A local energy with a node for a linear-plus-quadratic potential in four dimensions

(a) A particle in four dimensions has H = −∇² + V with V = r²/4 − r/2 (ħ²/2m = 1). E₀ < E₁ < … are its levels with angular momentum ℓ = 1. Bound the excited level E₁.
(b) As in (a), with V = 2r² − r/2.
(c) As in (a), with V = 4r² − r/2.

Bounds are rounded outwards (lower ones down, upper ones up). Gaps and percentages come from the rounded numbers as printed.

(a) Writing ψ = rYf(r), with Y a spherical harmonic, makes f a radial function in 6 dimensions, with ∇²f = f″ + 5f′/r and weight r⁵.

Let ξ = P exp(−∫W dr) have one node. States that vanish at ξ's node form a subspace of codimension one, on which Barta's argument works on each side, so E₁ ≥ inf U with U = Hξ/ξ = V + div W − W² + (2WP′ − ∇²P)/P and div W = W′ + 5W/r. W is chosen to cancel the pole, and primes mean d/dr.

Take P = r − 5/2 and W = 2r/5. Then
  2WP′ − ∇²P = 4r/5 − 5/r = (4/5 + 2/r)(r − 5/2)
  V + div W − W² = 9r²/100 − r/2 + 12/5
  U = 9r²/100 − r/2 + 16/5 + 2/r
  r(U − 78/25) = 9r³/100 − r²/2 + 2r/25 + 2 = (9/100)r(r − 11/3)² + (4/25)(r − 113/32)² + 31/6400 ≥ 0
so E₁ ≥ 78/25 = 3.12.

Upper bound. The eigenvalues of H on any two-dimensional subspace, its Ritz values, lie above E₀ and E₁ in turn. Take φ = r⁴ e^(−5r/2) and the orthogonal χ = (r − 14/5)φ. Matrix elements are taken as (g, Hh) = ∫(g′h′ + Vgh). Averaging over the normalized φ², ⟨rⁿ⁺¹⟩/⟨rⁿ⟩ = (n + 14)/5, so ⟨1/r²⟩ = 25/156, ⟨1/r⟩ = 5/13, ⟨r⟩ = 14/5, ⟨r²⟩ = 42/5, ⟨r³⟩ = 672/25 and ⟨r⁴⟩ = 11424/125. Then
  (φ, Hφ) = ⟨r²/4 − r/2 + 25/4 − 20/r + 16/r²⟩ = 21/10 − 7/5 + 25/4 − 100/13 + 100/39 = 1421/780
  (φ, Hχ) = ⟨r³/4 − 6r²/5 + 153r/20 − 40 + 76/r − 224/(5r²)⟩ = 168/25 − 252/25 + 1071/50 − 40 + 380/13 − 280/39 = 217/1950
  (χ, Hχ) = ⟨r⁴/4 − 19r³/10 + 1101r²/100 − 1598r/25 + 200 − 1344/(5r) + 3136/(25r²)⟩ = 2856/125 − 6384/125 + 23121/250 − 22372/125 + 200 − 1344/13 + 784/39 = 19519/9750
  ‖χ‖² = ⟨r² − 28r/5 + 196/25⟩ = 42/5 − 392/25 + 196/25 = 14/25
The Ritz values solve (E − 1421/780)(E − 19519/5460) = 6727/304200, so E₀ ≤ 4911/1820 − √((2393/2730)² + 6727/304200) < 1.81 and E₁ ≤ 4911/1820 + √((2393/2730)² + 6727/304200) < 3.59.

So 3.12 ≤ E₁ ≤ 3.59, a gap of 27% of the spacing E₁ − E₀ (1.71). Numerically (uncertified) E₁ ≈ 3.473. On the same scale the lower bound misses it by 21%, and the upper by 6.8%.

(b) Take P = r − 7/5 and W = 125r/98. Then
  2WP′ − ∇²P = 125r/49 − 5/r = (125/49 + 25/(7r))(r − 7/5)
  V + div W − W² = 3583r²/9604 − r/2 + 375/49
  U = 3583r²/9604 − r/2 + 500/49 + 25/(7r)
  r(U − 99/8) = 3583r³/9604 − r²/2 − 851r/392 + 25/7 = (r − 7/4)²(3583r/9604 + 839/2744) + (1/2)(r − 9/4)² + 3r/448 + 93/896 ≥ 0
so E₁ ≥ 99/8 > 12.37.

Upper bound. Take φ = r³ e^(−4r) and the orthogonal χ = (r − 3/2)φ. Averaging over the normalized φ², ⟨rⁿ⁺¹⟩/⟨rⁿ⟩ = (n + 12)/8, so ⟨1/r²⟩ = 32/55, ⟨1/r⟩ = 8/11, ⟨r⟩ = 3/2, ⟨r²⟩ = 39/16, ⟨r³⟩ = 273/64 and ⟨r⁴⟩ = 4095/512. Then
  (φ, Hφ) = ⟨2r² − r/2 + 16 − 24/r + 9/r²⟩ = 39/8 − 3/4 + 16 − 192/11 + 288/55 = 3479/440
  (φ, Hχ) = ⟨2r³ − 7r²/2 + 67r/4 − 52 + 48/r − 27/(2r²)⟩ = 273/32 − 273/32 + 201/8 − 52 + 384/11 − 432/55 = 79/440
  (χ, Hχ) = ⟨2r⁴ − 13r³/2 + 22r² − 649r/8 + 136 − 90/r + 81/(4r²)⟩ = 4095/256 − 3549/128 + 429/8 − 1947/16 + 136 − 720/11 + 648/55 = 35683/14080
  ‖χ‖² = ⟨r² − 3r + 9/4⟩ = 39/16 − 9/2 + 9/4 = 3/16
The Ritz values solve (E − 3479/440)(E − 35683/2640) = 6241/36300, so E₀ ≤ 56557/5280 − √((14809/5280)² + 6241/36300) < 7.88 and E₁ ≤ 56557/5280 + √((14809/5280)² + 6241/36300) < 13.55.

So 12.37 ≤ E₁ ≤ 13.55, a gap of 22% of the spacing E₁ − E₀ (5.48). Numerically (uncertified) E₁ ≈ 13.262. On the same scale the lower bound misses it by 16%, and the upper by 5.3%.

(c) Take P = r − 6/5 and W = 125r/72. Then
  2WP′ − ∇²P = 125r/36 − 5/r = (125/36 + 25/(6r))(r − 6/5)
  V + div W − W² = 5111r²/5184 − r/2 + 125/12
  U = 5111r²/5184 − r/2 + 125/9 + 25/(6r)
  r(U − 18) = 5111r³/5184 − r²/2 − 37r/9 + 25/6 = (r − 3/2)²(5111r/5184 + 791/1728) + 2(r − 5/4)² + 101r/2304 + 3/256 ≥ 0
so E₁ ≥ 18.

Upper bound. Take φ = r³ e^(−5r) and the orthogonal χ = (r − 6/5)φ. Averaging over the normalized φ², ⟨rⁿ⁺¹⟩/⟨rⁿ⟩ = (n + 12)/10, so ⟨1/r²⟩ = 10/11, ⟨1/r⟩ = 10/11, ⟨r⟩ = 6/5, ⟨r²⟩ = 39/25, ⟨r³⟩ = 273/125 and ⟨r⁴⟩ = 819/250. Then
  (φ, Hφ) = ⟨4r² − r/2 + 25 − 30/r + 9/r²⟩ = 156/25 − 3/5 + 25 − 300/11 + 90/11 = 3176/275
  (φ, Hχ) = ⟨4r³ − 53r²/10 + 128r/5 − 65 + 48/r − 54/(5r²)⟩ = 1092/125 − 2067/250 + 768/25 − 65 + 480/11 − 108/11 = 17/2750
  (χ, Hχ) = ⟨4r⁴ − 101r³/10 + 799r²/25 − 2518r/25 + 136 − 72/r + 324/(25r²)⟩ = 1638/125 − 27573/1250 + 31161/625 − 15108/125 + 136 − 720/11 + 648/55 = 32539/13750
  ‖χ‖² = ⟨r² − 12r/5 + 36/25⟩ = 39/25 − 72/25 + 36/25 = 3/25
The Ritz values solve (E − 3176/275)(E − 32539/1650) = 289/907500, so E₀ ≤ 10319/660 − √((13483/3300)² + 289/907500) < 11.55 and E₁ ≤ 10319/660 + √((13483/3300)² + 289/907500) < 19.73.

So 18.00 ≤ E₁ ≤ 19.73, a gap of 22% of the spacing E₁ − E₀ (7.85). Numerically (uncertified) E₁ ≈ 19.262. On the same scale the lower bound misses it by 16%, and the upper by 6.0%.